Seven quantum particles joined as a network of 12 bonds: bounds from springs

Seven distinguishable particles of mass 1 move in the three-dimensional continuum at zero total momentum. They are bonded along 12, 14, 15, 24, 25, 34, 35, 45, 46, 47, 56, 67, and H = Σpᵢ²/2mᵢ + Σ_bonds v(r), with ħ = 1. Bound the ground-state energy E for v = ln r and v = r.

Bounds are rounded outwards (lower ones down, upper ones up), and the constants in their formulas in the safe direction; error margins can move even an exact value by one in its last digit. Percentages come from the printed numbers.

If the kinetic energy is at least Σap², with each p conjugate to its bond, then E is at least the sum of the lowest levels e(a) of ap² + v. The naive split divides each particle's 1/2m equally among its bonds. Any springs kr²/2 on the bonds give a split that wastes nothing: if their ground state has ⟨r²⟩ = (3/2)D on a bond, then a = kD²/2 and p = Σₗ⟨rₗ·r⟩pₗ/⟨r²⟩ (optimized Hall–Post). In the tables D, a and e are rounded down in turn, and sums count each bond of a row. For k = 1 the normal modes' z = ω² solve (z − 2)(z − 4)(z − 7)(z³ − 11z² + 35z − 31) = 0, and are 1.49, 2, 3.43, 4, 6.09, 7, so Σω = ΣD ≈ 11.60.
bonds | naive a | D | a
12 | 1/6 + 1/6 = 1/3 | 0.99999 | 0.49999
14, 24 | 1/6 + 1/12 = 1/4 | 0.92048 | 0.42364
15, 25 | 1/6 + 1/10 = 4/15 | 0.93529 | 0.43738
34 | 1/4 + 1/12 = 1/3 | 1.02404 | 0.52432
35 | 1/4 + 1/10 = 7/20 | 1.03885 | 0.53960
45 | 1/12 + 1/10 = 11/60 | 0.79560 | 0.31648
46 | 1/12 + 1/6 = 1/4 | 0.91792 | 0.42128
47 | 1/12 + 1/4 = 1/3 | 1.04013 | 0.54093
56 | 1/10 + 1/6 = 4/15 | 0.97343 | 0.47378
67 | 1/6 + 1/4 = 5/12 | 1.09585 | 0.60044

For v = ln r, scaling gives e(a) ≥ 1.04433 + (ln a)/2. The best springs obey k ∝ 1/D, solved by iteration (0.07 s) and rounded.
bond | naive e | e at k = 1 | tuned k | D | a | e
12 | 0.4950 | 0.6977 | 0.77 | 1.11282 | 0.47677 | 0.6739
14 (×2) | 0.3511 | 0.6148 | 0.85 | 1.00669 | 0.43070 | 0.6231
15 (×2) | 0.3834 | 0.6308 | 0.84 | 1.02361 | 0.44006 | 0.6339
34 | 0.4950 | 0.7215 | 0.72 | 1.18787 | 0.50797 | 0.7056
35 | 0.5194 | 0.7358 | 0.71 | 1.20599 | 0.51631 | 0.7138
45 | 0.1961 | 0.4690 | 1 | 0.85769 | 0.36781 | 0.5442
46 | 0.3511 | 0.6121 | 0.83 | 1.03099 | 0.44112 | 0.6351
47 | 0.4950 | 0.7370 | 0.69 | 1.23670 | 0.52765 | 0.7246
56 | 0.3834 | 0.6708 | 0.79 | 1.08794 | 0.46752 | 0.6641
67 | 0.6065 | 0.7892 | 0.65 | 1.32171 | 0.56774 | 0.7612
Summing over bonds gives E ≥ 5.0105 (naive), 7.9243 (k = 1) and 7.9365 (tuned k). Parabolas α + 0.605 kr²/2 that touch v lie above it, so envelope theory gives Σα + (3/2)Σω ≤ −1.5698 + 15.4272 × √0.605, and E ≤ 10.4298. A Gaussian with variances sD has ⟨H⟩ ≤ 3.8568/s + 6 ln s + 4.8674, so E ≤ 8.2159 at s = 0.643. Write it as exp(−ρ²/4s). Any function of this hyperradius ρ sees at most −0.85707∇² + 12 ln ρ − 12.135 in 18 dimensions, the operator that reproduces those terms, so E ≤ 8.1610.
Thus 7.9365 ≤ E ≤ 8.1610. Relative to ⟨T⟩ = 6, the three splits fall short by 53%, 3.9% and 3.7%, and the envelope misses by 38%. Tuning the springs closes 5% of the gap left at k = 1.

For v = r, scaling gives e(a) ≥ 2.3381 a^(1/3). The best springs obey k ∝ 1/√D, solved by iteration (0.07 s) and rounded.
bond | naive e | e at k = 1 | tuned k | D | a | e
12 | 1.621 | 1.85573 | 0.88 | 1.05263 | 0.48753 | 1.84019
14 (×2) | 1.472 | 1.75601 | 0.93 | 0.95913 | 0.42776 | 1.76169
15 (×2) | 1.504 | 1.77479 | 0.92 | 0.97606 | 0.43823 | 1.77594
34 | 1.621 | 1.88536 | 0.87 | 1.09155 | 0.51829 | 1.87810
35 | 1.647 | 1.90350 | 0.86 | 1.10895 | 0.52880 | 1.89071
45 | 1.328 | 1.59335 | 1 | 0.82342 | 0.33901 | 1.63029
46 | 1.472 | 1.75275 | 0.92 | 0.96631 | 0.42952 | 1.76410
47 | 1.621 | 1.90506 | 0.86 | 1.11797 | 0.53743 | 1.90094
56 | 1.504 | 1.82272 | 0.9 | 1.02312 | 0.47104 | 1.81920
67 | 1.746 | 1.97251 | 0.83 | 1.18764 | 0.58535 | 1.95584
Summing over bonds gives E ≥ 18.512 (naive), 21.75258 (k = 1) and 21.75463 (tuned k). Parabolas α + 0.868 kr²/2 that touch v lie above it, so envelope theory gives Σα + (3/2)Σω ≤ 7.684 + 16.486 × √0.868, and E ≤ 23.044. A Gaussian with variances sD has ⟨H⟩ ≤ 4.1213/s + 19.321 √s, so E ≤ 21.818 at s = 0.567. Functions of its hyperradius see at most −0.91585∇² + 4.6177 ρ in 18 dimensions, so E ≤ 21.804.
Thus 21.75463 ≤ E ≤ 21.804. Relative to the best upper bound, the three splits fall short by 15%, 0.24% and 0.23%, and the envelope misses by 5.7%. Tuning the springs closes 4% of the gap left at k = 1.